The Hartree–Fock weight in CH₂CHCHCHCHNH, from energy moments

C₅H₇N is the planar all-trans zigzag CH₂–CH–CH–CH–CH–NH, numbered 1 to 6 in that order. Its chain bonds lie in the yz plane at ±30° to +y, with the even atoms towards +z, and all its angles are 120°, with the zigzag continued by the H on N6. It has C1–C2 = 1.35, C2–C3 = 1.46, C3–C4 = 1.36, C4–C5 = 1.46, C5–N6 = 1.28, C–H = 1.09 and N–H = 1.01 Å. Ĥ is the Coulomb Hamiltonian of 6 π electrons (38 more are frozen) in 6 orbitals: π₁² π₂² π₃² of Hartree–Fock (RHF) in cc-pVDZ, and the 3 virtual π combinations closest to the STO-3G space. Its rounded integrals define a finite-basis problem, not the continuum one. Energies are in mEh, with totals counted from E(RHF) = −247.825 Eh. The Fock levels are π₁ −484 (27% on C5), π₂ −423 (29% on C2), π₃ −312 (27% each on C1 and C4), π₄ 165 (23% on C3), π₅ 303 and π₆ 401 (27% each on C3 and C4). Percentages are uncertified weights of orbitals on atoms and, below, of vectors in excitations i → a of the RHF determinant (only the largest are listed).

ψ is the lowest of 175 ¹A′ states (in Cs), with energy E₀. Bound w = |⟨Φ|ψ⟩|², for the RHF determinant Φ, from its Lanczos coefficients a_k (diagonal) and b_k, which encode its energy moments, and a sharp floor under the second level. Bounds are rounded outwards. Widths are taken from the printed bounds; other table entries, intermediate steps and diagnostics use unrounded values.

As exceptions, (V/D)², the share of the variance and the share of the slack come from the printed numbers.

The second ¹A′ level (24% π₃² → π₄²), rounded down, is β = 222. A verified Cholesky factorization of Ĥ − β plus a rank-one term proves that only ψ lies below it (this step needs the whole matrix, and is not timed below). So w is Φ's whole weight below 222. These are the heaviest excitations in ψ, each with the norm V and mean energy D of its part of ĤΦ, and the first-order weight (V/D)² (all uncertified):
excitation | coupling V | energy D | (V/D)² | weight in ψ
π₃² → π₄² | 67 | 543 | 0.015 | 0.019
π₂ π₃ → π₄ π₅ | 80 | 913 | 0.0077 | 0.016
π₁ π₃ → π₄ π₆ | 85 | 1032 | 0.0068 | 0.014
π₁ π₂ → π₄ π₅ | 69 | 1108 | 0.0039 | 0.0067
π₂² → π₅² | 60 | 1019 | 0.0035 | 0.0051

Their V² make up 46% of the variance, b₁² = 240.84². With a₁ = 0, Cantelli's inequality gives w ≥ 222²/(222² + 240.84²) ≈ 0.459. Next, a₂ = 749.99, so the Ritz values are 374.995 ∓ √(374.995² + 240.84²) = −70.68 and 820.67. As E₀ is below the first, averaging (Ĥ − 820.67)² in Φ gives w ≤ (240.84² + 820.67²)/891.35² ≈ 0.921 (Gauss). For the other side, the pivots of the Lanczos matrix minus β start from d₁ = −222, with d₂ = 749.99 − 222 + 240.84²/222 = 789.3. Closing the chain with a* = β + b₂²/d₂ = 222 + 342.93²/789.3 = 371.0 makes β an eigenvalue, with the levels −97.3, 222 and 996.3 (Gauss–Radau) and the lowest eigenvector (1, −0.4040, 0.2958). No spectrum with these moments has less weight below β (Chebyshev–Markov–Stieltjes), so w ≥ 1/(1 + 0.4040² + 0.2958²) ≈ 0.799.

Repeating this for 7 steps (0.9 ms to find a_k and b_k), the lowest levels also enclose E₀ (Lehmann, Ritz). The last column uses the uncertified w = 0.8911:
k | a_k | b_k | d_k | a* | E₀ ≥ | E₀ ≤ | w ≥ | w ≤ | width/(1 − w)
1 | 0 | 241 | −222 | −39 | −261.3 | 0 | 0.459 | 1 | 5.0
2 | 750 | 343 | 789 | 371 | −97.3 | −70.6 | 0.799 | 0.921 | 1.1
3 | 1293 | 495 | 922 | 487 | −82.0 | −78.1 | 0.875 | 0.900 | 0.23
4 | 1394 | 709 | 906 | 777 | −80.22 | −79.26 | 0.8869 | 0.8945 | 0.070
5 | 1539 | 561 | 761 | 636 | −79.83 | −79.62 | 0.8901 | 0.8922 | 0.019
6 | 1349 | 628 | 713 | 775 | −79.758 | −79.705 | 0.89091 | 0.89152 | 0.0056
7 | 1428 | 675 | 653 | 920 | −79.743 | −79.728 | 0.89108 | 0.89128 | 0.0018

At k = 3, 64% of the slack is in the lower bound, whose spectrum puts 0.045 at 222. The true second level has 0.0026, and the heaviest excited levels have 0.017 at 446 (24% π₃² → π₄²), 0.012 at 621 (17% π₃² → π₅²) and 0.024 at 686 (11% π₁² → π₄²), uncertified. Lowering β to 71 or −19 would leave w ≥ 0.827 or 0.615. Knowing E₀ = −79.74 would give Eckart's w ≥ 222/301.74 ≈ 0.735, and Gordon's w ≤ 1/(1 + (79.74/240.84)²) ≈ 0.902, and then [0.875, 0.894] at k = 2, [0.8890, 0.8918] at k = 3 and [0.89060, 0.89132] at k = 4.

Varying C5–N6, with new orbitals each time:
C5–N6 | b₁ | a₂ | b₂ | β | w ≥ (Cantelli) | w at k = 2 | w later | heaviest excitation
1.10 Å | 240 | 837 | 362 | 253 | 0.526 | [0.833, 0.934] | [0.9075, 0.9090] at k = 5 | 2.1% π₃² → π₄²
1.28 Å | 241 | 750 | 343 | 222 | 0.459 | [0.799, 0.921] | [0.8901, 0.8922] at k = 5 | 1.9% π₃² → π₄²
1.40 Å | 241 | 707 | 349 | 179 | 0.354 | [0.746, 0.913] | [0.8727, 0.8763] at k = 5 | 2.2% π₃² → π₄²
1.50 Å | 242 | 679 | 359 | 145 | 0.264 | [0.689, 0.908] | [0.8559, 0.8582] at k = 6 | 3.0% π₃² → π₄²

So w falls at each step from 1.10 Å to 1.50 Å.